Weighted clusters for the mixed-spin (1, 1/2) Heisenberg model on the pendant-spin Cairo pentagonal lattice, J = (0.3, 1, 1, 0.6)

Spins 1 (A and C sites) and 1/2 (B and D sites) sit on the infinite Cairo pentagonal lattice with one extra site hanging from every site. Its 2D cell has twelve sites (A1, A2, B1 to B4, C1, C2, D1 to D4), and B3(1,0) is B3 shifted by (1,0) cells. Each cell's 16 bonds form four symmetry classes:
class 1, J₁ = 0.3: A1–B1, A1–B2, A1–B3(1,0), A1–B4, A2–B1(0,1), A2–B2(−1,1), A2–B3, A2–B4 (making a connected net)
class 2, J₂ = 1: B1–B3, B2–B4(0,−1) (making dimers)
class 3, J₃ = 1: A1–C1, A2–C2 (to the pendant sites, making dimers)
class 4, J₄ = 0.6: B1–D3, B2–D4, B3–D1, B4–D2 (to the pendant sites, making dimers)
H = Σ J Sᵢ·Sⱼ counts each bond once, with ħ = 1. Bound the ground-state energy per site, e.

Bounds are rounded outwards (lower ones down, upper ones up). Unless stated otherwise, gaps and percentages come from the printed numbers.

Let c₁, c₂, c₃, c₄ be the means of ⟨S·S⟩ over each class. Then e = 0.2 c₁ + (1/6)c₂ + (1/6)c₃ + 0.2 c₄. Adding angular momenta shows c₁ + c₃ ≥ −5/2 on a two-arm star (A1, B1, C1), c₂ + c₄ ≥ −1 on a two-arm star (B1, B3, D3) and c₁ + c₄ ≥ −5/4 on a two-arm star (B1, D3, A1). Multiplying by 1/6, 1/6 and 1/30 and summing gives e ≥ −0.6250.

Any state bounds e from above. These repeat a unit along the given cell vectors, perhaps with commuting or disjoint gates on top, so that interval arithmetic can evaluate them on the infinite lattice.
optimized unit | repeated by | e ≤
24 unentangled spins | (1,1) (1,−1) | −0.3290
24 spins with 32 commuting gates exp(−iθSᶻSᶻ), one a bond, in local axes | (1,1) (1,−1) | −0.4717
two 12-site clusters | (1,1) (1,−1) | −0.5262
one 12-site cluster joined by one 4-site and one 3-site gate | (1,0) (0,1) | −0.5288

For Anderson's cluster bound, spread one cell's total couplings, 2.4 for c₁, 2 for c₂, 2 for c₃ and 2.4 for c₄, over the matching terms in a cluster, to make an operator W. Averaged over its symmetry copies, ⟨W⟩ = 12e in the ground state, so e ≥ λ/12 for its lowest eigenvalue λ. The weights can be tuned, and other terms added with weights that cancel over equivalent places, since neither changes that average. These are five of 33 clusters tried with tuned weights, each the best trade-off of bound and simplicity in its size range, except IV, picked as a weaker contrast:
I, a class-1 bond with five of its seven neighbours: A1, B1, C1, D3, B3, B2, B4
II, a class-1 bond with five of its seven neighbours and one further site: A1, B1, C1, D3, B3, B2, A2(0,−1), B4(0,−1)
III, a pentagon with six of its twelve neighbours: A1, B1, B3, A2, B4, D2, B2(0,1), D1, D3, C1, C2
IV, D1 with its one neighbour and nine further sites: D1, B3, B1, A2, A1(−1,0), C2, C1(−1,0), B4, B2(−1,0), B1(−1,0), B1(0,1)
V, A1 with its five neighbours and eight further sites: A1, C1, B1, B2, B4, B3(1,0), D2, D3, D4, D1(1,0), B3, B1(1,0), B2(0,1), B4(0,−1)

The table has certified lower bounds on e, with the number of free weights in brackets. The gap is from a row's best bound to the best trial state's energy, relative to that energy's magnitude, 0.5288.
cluster | sites | bonds by class | equal weights | tuned weights | added pair terms | added four-site terms | gap | seconds
I | 7 | 3+1+1+1 | −0.5681 | −0.5618 (2) | −0.5502 (6) | −0.5499 (10) | 4.0% | 0.1
II | 8 | 4+2+1+1 | −0.5893 | −0.5557 (4) | −0.5459 (13) | −0.5451 (64) | 3.1% | 1
III | 11 | 4+2+2+3 | −0.5531 | −0.5476 (3) | −0.5450 (9) | −0.5448 (24) | 3.0% | 5
IV | 11 | 6+1+2+1 | −0.5643 | −0.5516 (2) | −0.5457 (6) | −0.5449 (10) | 3.0% | 3
V | 14 | 4+4+1+4 | −0.5463 | none free | −0.5420 (3) | not run | 2.5% | 10
On V, tuned weights close none of the gap from −0.5463 and added pair terms 25%.

Number the sites of III from 1 to 11. Each row's terms share its weight evenly.
for | terms | equal weight | mean in a ground state of that W | tuned weight
c₁ | 1–2, 3–4 | 1.2 | −0.330 | 0.8
c₁ | 1–5, 4–5 | 1.2 | −0.293 | 1.6
c₂ | 2–3 | 1 | −0.270 | 0.5
c₂ | 5–7 | 1 | −0.521 | 1.5
c₃ | 1–10, 4–11 | 2 | −1.903 | 2
c₄ | 2–9, 3–8 | 1.6 | −0.615 | 0.5
c₄ | 5–6 | 0.8 | −0.385 | 1.9
Equal weights let c₄ be −0.615 on 2–9 but −0.385 on the equivalent 5–6. Tuning gives these two terms the weights 0.25 and 1.9, and both means become −0.528 in a mixture of the tuned W's lowest states. For total Sᶻ = 1/2, 3/2, 5/2, 7/2, 9/2, W's lowest levels are −6.5703, −6.4634, −5.9090, −4.9377, −3.8054, and no other sector goes below the least of them. With these rounded weights, interval Cholesky factorization proves W ≥ −6.5703, so e ≥ −0.5476.

That optimum still tells apart operators that the lattice makes equivalent. Added terms equalize the sets (a), (b) and (c) in turn, each the best of up to four tried, using three of the six further free weights.
set | added terms | mean just before its turn | weight
(a) | S·S on 1–3, 2–4 | 0.104 | −0.19
(a) | S·S on 1–7, 4–7 | 0.229 | 0.19
(b) | S·S on 1–6, 4–6 | 0.227 | 0.32
(b) | S·S on 1–9, 4–8 | 0.179 | −0.32
(c) | S·S on 2–8, 3–9 | 0.234 | −1.45
(c) | S·S on 6–7 | 0.243 | 1.45
The seven earlier weights are now 0.32, 2.08, −0.17, 2.17, 2, 0.09, 2.31. With this rounding, W ≥ −6.5398, so e ≥ −0.5450, a gain of 0.0026. With unrounded weights, the three steps bring 70%, 21% and 9% of the gain.

The best lower bound is the table's entry for V with added pair terms, whose certificate isn't printed. So −0.5420 ≤ e ≤ −0.5288, which is 0.1998 to 0.2130 below the unentangled state's −0.3290. Diagonalizing 12 sites with periods (1,0) (0,1) gives an uncertified −0.5253, which the upper bound rules out for the infinite lattice.
uncertified mean | optimum of cluster V | best trial state | difference × coefficient in e
c₁ | −0.2367 | −0.1123 | 0.0249
c₂ | −0.4159 | −0.3935 | 0.0037
c₃ | −1.8981 | −1.9619 | −0.0106
c₄ | −0.5445 | −0.5693 | −0.0050
The last column adds up to 0.0130, which differs from cluster V's gap of 0.0132 owing to rounding.

Retuning cluster III, without added terms, at other values of J₄ gives these bounds, beside its uncertified means:
J₄ | e ≥ | c₁ | c₂ | c₃ | c₄
0 | −0.4894 | −0.30 | −0.66 | −1.91 | 0.00
0.2 | −0.4957 | −0.30 | −0.62 | −1.91 | −0.20
0.4 | −0.5161 | −0.31 | −0.51 | −1.90 | −0.40
0.8 | −0.5853 | −0.27 | −0.31 | −1.92 | −0.60
1 | −0.6267 | −0.24 | −0.26 | −1.93 | −0.64
1.4 | −0.7156 | −0.20 | −0.18 | −1.95 | −0.69
Used as a trial state at another J₄, the original ground state has energy e + ((1/3)c₄)(J₄ − 0.6), which can't be below that row's bound. Since e ≤ −0.5288, J₄ = 1.4 gives c₄ ≥ (−0.7156 + 0.5288)/(4/15) ≥ −0.701 and J₄ = 0.2 gives c₄ ≤ (−0.4957 + 0.5288)/(−2/15) ≤ −0.248.